Three bosons in a quartic double well, in one dimension

Three bosons (ħ = m = 1) move in the continuum on the whole line, in the potential v(x) = 0.05x⁴ − 0.4x² + 0.1x. They have the softened dipolar repulsion w(r) = 1/(r² + 0.5625)^(3/2). E is the lowest level, and E′ the second level.

Bounds, including those on v, orbital energies and Onsager's cost, are rounded outwards (lower ones down, upper ones up). Gaps come from the printed numbers.

Cutting the line at ±5 with Neumann conditions can only lower E, and v ≥ 20.750 outside. With one, two or three particles out there, their repulsion dropped and the rest bounded as below, the energy is at least −0.460 + 20.750 = 20.290, −0.420 + 2 × 20.750 = 41.080 or 3 × 20.750 = 62.250. So a lower bound for |x| < 5 holds on the whole line, up to 20.290.

Inside the cuts, orbitals 1 to 5 have energies of at least −0.420, −0.082, 0.529, 1.202, 2.030. Dropping w gives E ≥ −3 × 0.420 = −1.260.

Onsager: w is positive definite, so the three particles with countercharges 0.6, 0.7 and 0.6 at −2.25, −0.75 and 1.75 have energy ≥ 0, self-terms included. In place of their repulsion, v gains 0.6w(|x + 2.25|) + 0.7w(|x + 0.75|) + 0.6w(|x − 1.75|), at a cost of ½(3 + 0.6² + 0.7² + 0.6²)w(0) + 0.42w(1.5) + 0.42w(2.5) + 0.36w(4) ≤ 5.108. The new levels inside the cuts give E ≥ 3 × 0.731 − 5.108 = −2.915, worse than dropping w.

A preliminary trial state gives E ≤ 0.05. Bazley's inequality w ≥ P[P(w + c)⁻¹P]⁻¹P − c holds for any projection P and shift c > 0. If P keeps the orbital products with energy under the cutoff 0.05 + 3c, all others stay at or above 0.05, and a finite matrix gives the bound. Projected singly, the pairs in the orbitals (1,1,1), even or odd under exchange, would trade means for harmonic means:
pair | number | ⟨w⟩ | 1/⟨1/(w + 0.3)⟩ − 0.3
(1,1) even | 3 | 1.024 | 0.549
First order is about −1.260 + 3 × 1.024 ≈ 1.812. The cutoff 0.95 keeps ten states and gives −0.129. The best trial state's main configurations in the first eight orbitals have these uncertified weights.
orbitals | energy | in that matrix's lowest state | in the best trial state
(1,1,2) | −2 × 0.420 − 0.082 = −0.922 | 0.7953 | 0.7264
(1,1,1) | −3 × 0.420 = −1.260 | 0.1469 | 0.1216
(1,1,3) | −2 × 0.420 + 0.529 = −0.311 | 0.0360 | 0.0341
(2,2,3) | −2 × 0.082 + 0.529 = 0.365 | 0.0058 | 0.0184
(2,2,2) | −3 × 0.082 = −0.246 | 0.0057 | 0.0174
(1,3,3) | −0.420 + 2 × 0.529 = 0.638 | 0.0090 | 0.0160
(1,2,5) | −0.420 − 0.082 + 2.030 = 1.528 | left out | 0.0150
all others | – | 0.0013 | 0.0511

Rayleigh–Ritz with walls at ±5 gives upper bounds, and gaps are relative to w's effect, 1.31.
c | cutoff | Neumann states | lower | upper | gap | time
0.3 | 0.95 | 10 | −0.13 | 0.20 | 25% | 30 ms
1 | 3.05 | 28 | 0.012 | 0.063 | 3.9% | 40 ms
2 | 6.05 | 68 | 0.039 | 0.050 | 0.84% | 40 ms
5 | 15.05 | 289 | 0.04640 | 0.04704 | 0.049% | 80 ms
10 | 30.05 | 1009 | 0.046830 | 0.046870 | 0.0031% | 0.53 s
So 0.046830 ≤ E ≤ 0.046870. The trial state has ⟨Σw⟩ ≈ 0.782 and largest natural occupations 2.283, 0.581, 0.111, 0.018.

The same method encloses the other states.
state | bound without w (inside the cuts) | main orbitals and weight | lower | upper | minus E
second level | −0.922 | (1,2,2), 78% | 0.540506 | 0.540572 | [0.493636, 0.493742]
third level | −0.584 | (1,1,1), 30% | 1.052061 | 1.052144 | [1.005191, 1.005314]

Other repulsions give:
w | E | E′ − E
0.1/(r² + 0.5625)^(3/2) | [−0.98063, −0.98059] | [0.23645, 0.23652]
0.25/(r² + 0.5625)^(3/2) | [−0.70544, −0.70537] | [0.29781, 0.29802]
0.5/(r² + 0.5625)^(3/2) | [−0.40671, −0.40656] | [0.42131, 0.42168]
1.5/(r² + 0.5625)^(3/2) | [0.39039, 0.39051] | [0.57848, 0.57885]